Closed-form bounds for a benzenoid C₃₁H₁₇ radical of eight rings in the Hubbard model

The molecule is C₃₁H₁₇, with the SMILES [CH]1C=CC=C2C=C3C(=CC4=CC5=CC=CC6=CC=C7C8=CC=CC=C8C3=C4C7=C65)C=C12. Its 31 carbons, numbered in that order, have one π orbital each, and the 38 bonds are 1–2–…–29, 30–31, 1–31, 5–31, 7–26, 8–30, 10–27, 12–29, 16–29, 19–28 and 20–25. The Hamiltonian is H = −t Σ hᵢⱼ + U Σ nᵢ↑nᵢ↓, where hᵢⱼ = Σσ (c†ᵢσ cⱼσ + h.c.) hops along a bond. Here t = 1 and U = 2.4, so energies are in units of t.

We bracket E₀, the lowest energy of this finite lattice model with 31 π electrons, from the bond graph and its spectrum. Working figures are rounded, while bounds come from interval arithmetic.

Bounds are rounded outwards (lower ones down, upper ones up), and working figures to the nearest. Gaps and percentages come from the printed bounds.

The graph is bipartite, with the 16 atoms 1, 3, 5, 7, 9, 11, 13, 15, 17, 19, 21, 23, 25, 27, 29 and 30 on one sublattice and 15 on the other, so by Lieb's theorem the ground state has spin 1/2. Its adjacency matrix A has one zero eigenvalue, and the others are ±x, where y = x² solves y¹⁵ − 38y¹⁴ + 644y¹³ − … − 3645 = 0. So x = 2.6624, 2.3768, 2.2151, 2.0440, 1.7321, 1.6817, 1.5087, 1.3148, 1.2392, 1.1878, 1 (twice), 0.8001, 0.7728 and 0.4007. Dropping the repulsion gives E₀ ≥ −2Σx ≥ −43.873.

At half filling the repulsion equals 1.2Σ(nᵢ − 1)². Shared equally among each atom's bonds, it leaves 38 dimers, whose lowest states are singlets at w/2 − √(w²/4 + 4), with w the mean of 2.4/degree over the two ends.

degrees | bonds | w | energy ≥
2 and 2 | 9 | 6/5 | −1.4881
2 and 3 | 16 | 1 | −1.5616
3 and 3 | 13 | 4/5 | −1.6397

These add up to −59.6946, worse than dropping the repulsion. Give each atom all of its repulsion and half of each hop. Its d neighbours act as one orbital with hopping √d/2, so that star's lowest energy is 0.6 − √(0.36 + d). With 17 of degree 2 and 14 of degree 3, E₀ ≥ −17×0.9363 − 14×1.2331 = −33.1805.

Langer and Mattis's bound splits H − 18.6 by spin, into two copies of Tσ + 0.6Σsᵢ(nᵢσ − ½), where Tσ is one spin's hopping and sᵢ = 2nᵢ,−σ − 1 = ±1 is conserved. With s the diagonal matrix of those signs, each is at least −½tr√(A² + 0.36 − 0.6(As + sA)). Changing sign on one sublattice reverses only the last term, so by concavity it can be dropped:
E₀ ≥ 18.6 − tr√(A² + 0.36) ≈ 18.6 − 2(2.7292 + 2.4514 + 2.2949 + 2.1302 + 1.8331 + 1.7855 + 1.6236 + 1.4452 + 1.3768 + 1.3307 + 2×1.1662 + 1.0001 + 0.9784 + 0.7215) − 0.6 = −30.0660, and the certified bound is E₀ ≥ −30.067.

For upper bounds, let the two spins fill the negative levels of −A with opposite staggered potentials ±Δ. At Δ = 0.4, with ω = √(x² + Δ²), each eigenvalue ±x contributes −x²/ω to the hopping energy and Δ/ω to the total staggered moment.

x | eigenvalues | ω | x²/ω | Δ/ω
2.6624 | 2 | 2.692 | 2.633 | 0.149
2.3768 | 2 | 2.410 | 2.344 | 0.166
2.2151 | 2 | 2.251 | 2.180 | 0.178
2.0440 | 2 | 2.083 | 2.006 | 0.192
1.7321 | 2 | 1.778 | 1.687 | 0.225
1.6817 | 2 | 1.729 | 1.636 | 0.231
1.5087 | 2 | 1.561 | 1.458 | 0.256
1.3148 | 2 | 1.374 | 1.258 | 0.291
1.2392 | 2 | 1.302 | 1.179 | 0.307
1.1878 | 2 | 1.253 | 1.126 | 0.319
1.0000 | 4 | 1.077 | 0.929 | 0.371
0.8001 | 2 | 0.895 | 0.715 | 0.447
0.7728 | 2 | 0.870 | 0.686 | 0.460
0.4007 | 2 | 0.566 | 0.284 | 0.707
0.0000 | 1 | 0.400 | 0.000 | 1.000

The hopping energy is −42.100, and the moment per atom is m = 0.3335. Each atom's double occupancy is (1 − mᵢ²)/4, and uneven moments only lower the total, so this spin-density wave's repulsion is at most 18.6(1 − m²) ≈ 16.531, and E₀ ≤ −25.569. A self-consistent unrestricted determinant reaches −25.644, with |n↑ − n↓| = 0.50 (9, 11), 0.47 (30), 0.44 (6), 0.42 (13), 0.41 (15), 0.38 (1, 4), 0.37 (17), 0.34 (2, 3, 18), 0.33 (14), 0.32 (24), 0.31 (21, 26), 0.29 (22, 23), 0.28 (7, 10), 0.27 (8, 12, 19), 0.26 (5, 27, 31), 0.25 (16), 0.24 (20, 28, 29) and 0.23 (25) on the atoms in brackets.

A product of singlets puts the six-electron ground state on the hexagons {1, 2, 3, 4, 5, 31}, {7, 8, 9, 10, 26, 27}, {12, 13, 14, 15, 16, 29} and {20, 21, 22, 23, 24, 25} (at most −4.9928 each) and the two-electron one on 17–18 and 19–28 (1.2 − √5.44 = −1.1324 each), and leaves one electron on each of atoms 6, 11 and 30. The other 12 bonds average to zero, so E₀ ≤ −22.235.

With the unrestricted determinant, −30.067 ≤ E₀ ≤ −25.644, a gap of 17% of that state's binding energy from separate atoms. Redoing the closed-form constructions at other U gives:

U | E₀ ≥ | ≤ spin-density wave | ≤ product of singlets | gap to the best of these
0.5 | −40.325 | −40.001 | −32.631 | 0.81%
1 | −37.166 | −36.132 | −29.527 | 2.9%
2 | −31.865 | −28.464 | −24.109 | 12%
4 | −24.285 | −17.365 | −16.331 | 40%
8 | −15.854 | −9.267 | −9.136 | 71%
16 | −8.972 | −4.719 | −4.733 | 90%